The ground-state spin of Fe₈ as a sulfide-bridged doubly bridged double cubane

Sites 1, 2, 4, 6, 7, 8 are Fe³⁺ (s = 5/2); sites 3, 5 are Fe²⁺ (s = 2). H = Σ J Sᵢ·Sⱼ over 14 bonds (model values, cm⁻¹):
J = 300 on 1–4, 2–4, 6–7, 6–8
J = 250 on 1–2, 7–8
J = 200 on 1–3, 2–3, 3–4, 5–6, 5–7, 5–8
J = 100 on 3–6, 4–5
Without diagonalizing, which total spin from 0 to 19 has the least energy E(S)? M is the total Sᶻ.

Bounds, including those in the coupled state's steps, are rounded outwards (lower ones down, upper ones up). Differences and the percentage come from the printed bounds.

Lieb–Mattis fails on the loop 1–2–3–1, with its 3 antiferromagnetic bonds. A best collinear state turns 3, 4, 7, 8 down and frustrates 1–2, 3–4, 5–6, 7–8, for an energy −17625 + 2×5125 = −7375 and |M| = 0.

S(A) sums the spins on the sites A, and a ⊗ b → c gives the sizes of two spins and of their sum. In a coupled state Sᵢ acts as gᵢS(A) (projection theorem), with g = 1 at first. Joining A to B adds the energy K times the product S(A)·S(B), where K = Σ J gᵢgⱼ over the bonds between them:
  Align S(3,4) to 9/2: g = 4/9 for s = 2 and 5/9 for s = 5/2, inner bonds 200×5 = 1000.
  Align S(5,6) to 9/2: g = 4/9 for s = 2 and 5/9 for s = 5/2, inner bonds 200×5 = 1000.
  S₁ with S₂, 5/2 ⊗ 5/2 → 4: product (20 − 8.75 − 8.75)/2 = 1.25, K = 250, energy 312.5; g scales by 1/2 and 1/2.
  S(1,2) with S(3,4), 4 ⊗ 9/2 → 1/2: product (0.75 − 20 − 24.75)/2 = −22, K = 2×200×(4/9)×(1/2) + 2×300×(1/2)×(5/9) = 2300/9, energy −50600/9; g scales by (20 − 22)/0.75 = −8/3 and 11/3.
  S(1,2,3,4) with S(5,6), 1/2 ⊗ 9/2 → 4: product (20 − 0.75 − 24.75)/2 = −2.75, K = 100×(5/9)×(44/27) + 100×(4/9)×(55/27) = 44000/243, energy < −497.9; g scales by (0.75 − 2.75)/20 = −1/10 and 11/10.
  S(1…6) with S₇, 4 ⊗ 5/2 → 5/2: product (8.75 − 20 − 8.75)/2 = −10, K = 200×(22/45) + 300×(11/18) = 2530/9, energy −25300/9; g scales by (20 − 10)/8.75 = 8/7 and −1/7.
  S(1…7) with S₈, 5/2 ⊗ 5/2 → 0: product (0 − 8.75 − 8.75)/2 = −8.75, K = 200×(176/315) + 300×(44/63) + 250×(−1/7) = 2570/9, energy −44975/18.
So min E ≤ 2×1000 + 312.5 − 50600/9 − 497.9 − 25300/9 − 44975/18 < −9117.3, with S = 0. A matrix-product state certifies E(0) ≤ −9425.1. Any sector with a lower bound above that is out.

Split H − 500M into solvable pieces, whose minima add up to a lower bound. M′ is a piece's own M:
  50 S₃·S₆ is least at 2 ⊗ 5/2 → 1/2: 50×(−7) = −350; likewise S₄·S₅
  50 S₄·S(1,2,5) is least at 5/2 ⊗ 7 → 9/2: 50×(−20) = −1000; likewise S₆·S(3,7,8)
  25 S(1,2,4)² is least at spin 1/2: 25×0.75 = 18.75; likewise S(6,7,8)²
  100 S(1,2,3,4)² − 500M′ is least at spin 3/2: 100×3.75 − 500×(3/2) = −375; likewise S(5,6,7,8)²
Bonds in several pieces get their full J: 200 + 50 = 250 on 1–2; 200 + 2×50 = 300 on 1–4; 2×50 = 100 on 3–6 (and bonds equivalent by symmetry). The pieces' fields total 500 on every site. Subtract the squares' s(s+1) terms, 7762.5. The sum is −2×350 − 2×1000 + 2×18.75 − 2×375 − 7762.5 = −11175, so at M = S, E(S) ≥ −11175 + 500S. That reaches −9425.1 at S ≈ 3.50, and excludes S ≥ 4.

A moment bound minimizes ⟨H⟩ requiring only ⟨O†O⟩ ≥ 0 for spin polynomials O of a given degree (at degree 3, scalars and vectors on connected sites), and that S² acts as S(S+1) in the moments used. Optimality adds two facts about a sector's lowest state: ⟨[H, Sᵢ·Sⱼ×Sₖ]⟩ = 0, and ⟨[O, [H, O]]⟩ ≥ 0 for O = Σ c Sᵢ·Sⱼ. Certified bounds on E(S) (costs are for S = 0), with a dash where one wasn't run:
S | multiplets | degree 1 (10 moments, <0.1 s) ≥ | degree 2 (109, <0.1 s) ≥ | + optimality (109, <0.1 s) ≥ | + degree 3 (496, 1 s) ≥ | trial ≤
0 | 2085 | −10513.8 | −9495.5 | −9488.0 | −9470.2 | −9425.1
1 | 6005 | −10414.1 | −9392.9 | −9389.0 | −9360.0 | −9344.2
2 | 9225 | −10214.6 | −9184.8 | – | – | –
3 | 11,425 | −9915.3 | −8869.9 | – | – | –
The spins not listed are already excluded.

Degree 1 removes none; degree 2 removes S = 1, 2 and 3. E(0) is enclosed to 45.1 cm⁻¹ (0.48% of 9425.1). So the ground state has S = 0, as the collinear state suggests. The lowest level of another spin lies between −9360 + 9425.1 = 65.1 and −9344.2 + 9470.2 = 126 cm⁻¹ higher.

Uncertified, symmetrized ⟨Sᵢ·Sⱼ⟩ at S = 0 in the last relaxation (trial state in brackets), for one bond of each symmetry class: 3.10 (1.25) on 1–2, −5.15 (−4.65) on 1–3, −6.58 (−6.03) on 1–4, 4.80 (4.66) on 3–4, −4.61 (−4.82) on 3–6.